H₅⁴⁺ as a centred tetrahedron: a two-sided bound from Temple's inequality, with the next level bounded by Sturmians

An electron moves around these fixed nuclei, with positions (x, y, z) in bohr:
  1: charge 1 at (0, 0, 0)
  2: charge 1 at (0.82, 0, 0.58)
  3: charge 1 at (0, 0.82, −0.58)
  4: charge 1 at (0, −0.82, −0.58)
  5: charge 1 at (−0.82, 0, 0.58)
E is the ground-state energy. In atomic units, without the constant repulsion between the nuclei, H = −∇²/2 + V, where V is the sum over the nuclei of −(charge)/(distance from the nucleus). Write Δ for ∇².
A variational calculation with many Gaussians gives E ≈ −4.0231 (computed). It guides the search, but the proof does not rely on it. The task is to bound E from both sides, without a basis set. Proved bounds are rounded outwards at each step, and the window comes from the printed bounds.

Let E₁ be the next level among states that are even in x and y, as the lowest one is. On these states (H − E)(H − E₁) ≥ 0, as no level lies between. For a trial state with mean ⟨H⟩ < E₁ and variance σ² = ⟨H²⟩ − ⟨H⟩², that gives
  ⟨H⟩ − σ²/(E₁ − ⟨H⟩) ≤ E ≤ ⟨H⟩ (Temple's inequality).
E₁ may be replaced by a proved lower bound that is still above ⟨H⟩, but not by a variational estimate, which is too high. So first bound E₁ from below.

Let T = (k² − ∇²)/2. By the Birman–Schwinger principle, H has as many levels below −k²/2 as −kT⁻¹V has eigenvalues above k. For one nucleus of charge Z, that operator's eigenvalues are Z/n, and its eigenfunctions are the Sturmians of shell n, which are hydrogen-like orbitals that all have the exponent k. Keep the shells n ≤ N on each nucleus, and raise its other eigenvalues to Z/(N + 1). In the inner product ⟨f|T|g⟩, that gives
  −kT⁻¹V ≤ C + F,
where the number C is the sum of Z/(N + 1) over the nuclei, and F is the sum of Z(1/n − 1/(N + 1)) times the projection on each shell that is kept. F has finite rank, so its eigenvalues are those of a small matrix of the Sturmians' overlaps. These are polynomials times exponentials, such as (1 + kR) exp(−kR) for two 1s Sturmians a distance R apart. If C plus F's second largest eigenvalue on these states is at most k, then E₁ ≥ −k²/2. Each step tries one more shell on each group of nuclei, up to N = 3, and keeps the best if it gains enough. Here are the smallest such k, rounded up, as shells are added, where N is listed for the groups of nuclei {1} and {2, 3, 4, 5}:
  N | size of the matrix | C | k | F's two largest eigenvalues | −k²/2, rounded down
  1, 1 | 3 | 2.500 | 2.98 | 0.736, 0.478 | −4.45
  2, 1 | 5 | 2.333 | 2.87 | 0.896, 0.528 | −4.12
  1, 2 | 9 | 1.833 | 2.48 | 1.247, 0.640 | −3.08 (kept)
  2, 2 | 11 | 1.667 | 2.39 | 1.452, 0.719 | −2.86
  1, 3 | 21 | 1.500 | 2.33 | 1.636, 0.819 | −2.72 (kept)
  2, 3 | 23 | 1.333 | 2.27 | 1.833, 0.934 | −2.58 (kept)
One more step, not shown, raises the bound by less than 5% of its distance from the computed E, so it is not kept. At k = 2.27, the condition was verified in interval arithmetic, which proves E₁ ≥ −2.58.

Terms that are alike share a coefficient, and are written as sums:
  Σ is over all the nuclei
  Σ_A is over nucleus 1
  Σ_B is over nuclei 2, 3, 4 and 5
  Σ_K is over the pairs (1, 2), (1, 3), (1, 4) and (1, 5), 1.0 apart
Inside a sum, a is the electron's distance from the first nucleus and b from the second. So |∇a| = 1 and Δa = 2/a, and c = ∇a·∇b is the cosine of the angle between the directions to the two nuclei. Also r² = x² + y² + z².

Now take ψ = P, with P a combination of Slater-like functions, so that Hψ = VP − ΔP/2. The variance is the mean square of Hψ/ψ − ⟨H⟩, the deviation of the local energy. The tables of regions show where that is large, but do not steer the search. Each round scans a fixed list of functions, with exponents and constants sized from the variational calculation, skipping any that are nearly combinations of those in use. Of the candidates that do not raise ⟨H⟩ too far, it keeps the one that gives the least σ². The others shown are sampled afterwards, favouring a low σ² or ⟨H⟩ but leaving out near-ties with the one kept. These rounds are only computed, and the last state is then treated rigorously.

Using the computed E, draw an exponent at random near 0.9√(−2E), and round it. Start with equal orbitals on all the nuclei, P = Σ(exp(−2.7a)).
Then ⟨H⟩ ≈ −3.56 and σ² ≈ 9.7. Temple's correction is about 9.7/0.98 ≈ 9.9.

Round 1. The variance comes from these regions:
  region | probability | share of σ² | mean deviation there
  within 0.3 of nucleus 1 | 5% | 11% | 1.7
  within 0.3 of nucleus 2, 3, 4 or 5 | 12% | 76% | 5
  elsewhere | 83% | 13% | −0.8
Some of the candidates have these Laplacians:
  f = Σ_K((a + b) exp(−1.35a − 1.35b)), Δf = Σ_K((2/a − 2.7(a + b)/a + 2/b − 2.7(a + b)/b − 5.4(1 + c) + 3.645(1 + c)(a + b)) exp(−1.35a − 1.35b)).
  f = Σ_B(a exp(−2.7a)), Δf = Σ_B((2/a − 10.8 + 7.29a) exp(−2.7a)).
  f = Σ_A(exp(−2.7a)/(2 + a)), Δf = Σ_A((−5.4/(a(2 + a)) + 7.29/(2 + a) − 2/(a(2 + a)²) + 5.4/(2 + a)² + 2/(2 + a)³) exp(−2.7a)).
  f = exp(−2.7√(0.5 + r²)), Δf = (7.29r²/(0.5 + r²) + 2.7r²/((0.5 + r²)√(0.5 + r²)) − 8.1/√(0.5 + r²)) exp(−2.7√(0.5 + r²)).
  f = exp(−2.7√(2 + r²)), Δf = (7.29r²/(2 + r²) + 2.7r²/((2 + r²)√(2 + r²)) − 8.1/√(2 + r²)) exp(−2.7√(2 + r²)).
With the coefficients that minimize σ² for each of the 58 candidates, the results include:
  function | its coefficient | ⟨H⟩ | σ²
  Σ_K((a + b) exp(−1.35a − 1.35b)) | 3.1 | −3.976 | 0.184
  Σ_B(a exp(−2.7a)) | 1.9 | −3.818 | 0.805
  Σ_A(exp(−2.7a)/(2 + a)) | no gain (meaning under about 1%)
  exp(−2.7√(0.5 + r²)) | 21 | −3.988 | 0.412
  exp(−2.7√(2 + r²)) | 110 | −4.000 | 0.198
Keep Σ_K((a + b) exp(−1.35a − 1.35b)). Rounded, P = Σ(exp(−2.7a)) + 3 Σ_K((a + b) exp(−1.35a − 1.35b)).
Then ⟨H⟩ ≈ −3.98 and σ² ≈ 0.18. Temple's correction is about 0.18/1.4 ≈ 0.13.

Round 2. The variance comes from these regions:
  region | probability | share of σ² | mean deviation there
  within 0.3 of nucleus 1 | 4% | 21% | −0.9
  within 0.3 of nucleus 2, 3, 4 or 5 | 5% | 16% | 0.1
  elsewhere | 91% | 63% | 0.03
Some of the candidates have these Laplacians:
  f = Σ_B(a³ exp(−2.7a)), Δf = Σ_B((12a − 21.6a² + 7.29a³) exp(−2.7a)).
  f = Σ_K(exp(−1.35a − 1.35b)), Δf = Σ_K((−2.7/a − 2.7/b + 3.645(1 + c)) exp(−1.35a − 1.35b)).
  f = Σ_K(a² exp(−2.7b)), Δf = Σ_K((6 − 5.4a²/b + 7.29a² − 10.8ac) exp(−2.7b)).
  f = Σ_K(ab exp(−2a − 2b)), Δf = Σ_K((2a/b + 2b/a − 8a − 8b + 2c + 8ab − 4ac − 4bc + 8abc) exp(−2a − 2b)).
  f = Σ_B(a exp(−4a)), Δf = Σ_B((2/a − 16 + 16a) exp(−4a)).
With the coefficients that minimize σ² for each of the 57 candidates, the results include:
  function | its coefficient | ⟨H⟩ | σ²
  Σ_B(a³ exp(−2.7a)) | −0.49 | −3.9920 | 0.164
  Σ_K(exp(−1.35a − 1.35b)) | 6.7 | −4.0200 | 0.0174
  Σ_K(a² exp(−2.7b)) | −0.41 | −4.0121 | 0.0632
  Σ_K(ab exp(−2a − 2b)) | −2.3 | −3.9732 | 0.173
  Σ_B(a exp(−4a)) | 0.42 | −3.9746 | 0.177
Keep Σ_K(exp(−1.35a − 1.35b)). Rounded, P = Σ(exp(−2.7a)) + 4.4 Σ_K((a + b) exp(−1.35a − 1.35b)) + 7 Σ_K(exp(−1.35a − 1.35b)).
Then ⟨H⟩ ≈ −4.020 and σ² ≈ 0.017. Temple's correction is about 0.017/1.4 ≈ 0.012.

Round 3. The variance comes from these regions:
  region | probability | share of σ² | mean deviation there
  within 0.3 of nucleus 1 | 5% | 36% | 0.20
  within 0.3 of nucleus 2, 3, 4 or 5 | 5% | 12% | −0.17
  in between | 90% | 51% | within ±0.005
  over 2 from every nucleus | under 0.5% | 1% | 0.31
Some of the candidates have these Laplacians:
  f = Σ_K(exp(−2.7a)/(1 + b)), Δf = Σ_K((−5.4/(a(1 + b)) + 7.29/(1 + b) − 2/(b(1 + b)²) + 5.4c/(1 + b)² + 2/(1 + b)³) exp(−2.7a)).
  f = Σ_K(exp(−2.7a − 1.35b)), Δf = Σ_K((−5.4/a − 2.7/b + 1.8225(5 + 4c)) exp(−2.7a − 1.35b)).
With the coefficients that minimize σ² for each of the 56 candidates, the results include:
  function | its coefficient | ⟨H⟩ | σ²
  exp(−2.7√(0.5 + r²)) | 5.7 | −4.02117 | 0.0128
  Σ_K(exp(−2.7a)/(1 + b)) | −0.86 | −4.02234 | 0.00352
  Σ_K(ab exp(−2a − 2b)) | 4.4 | −4.02263 | 0.00367
  Σ_K(exp(−2.7a − 1.35b)) | −1.9 | −4.02254 | 0.00285
  Σ_B(a exp(−4a)) | no gain
Keep Σ_K(exp(−2.7a − 1.35b)). Rounded, P = Σ(exp(−2.7a)) + 4.2 Σ_K((a + b) exp(−1.35a − 1.35b)) + 12 Σ_K(exp(−1.35a − 1.35b)) − 2 Σ_K(exp(−2.7a − 1.35b)).
Then ⟨H⟩ ≈ −4.0226 and σ² ≈ 0.0029. Temple's correction is about 0.0029/1.4 ≈ 0.0021.
One more round finds a smaller σ², but it is below the search's preset floor on σ², so that state is not kept, and the search stops.

For the last state kept, integration with interval arithmetic on boxes, with separate bounds at the nuclei and far away, gives −4.02274 ≤ ⟨H⟩ ≤ −4.02240 and σ² ≤ 0.00290. Temple's correction is at most 0.00290/1.44 ≤ 0.00202, which proves −4.02476 ≤ E ≤ −4.02240, a window of 0.0024.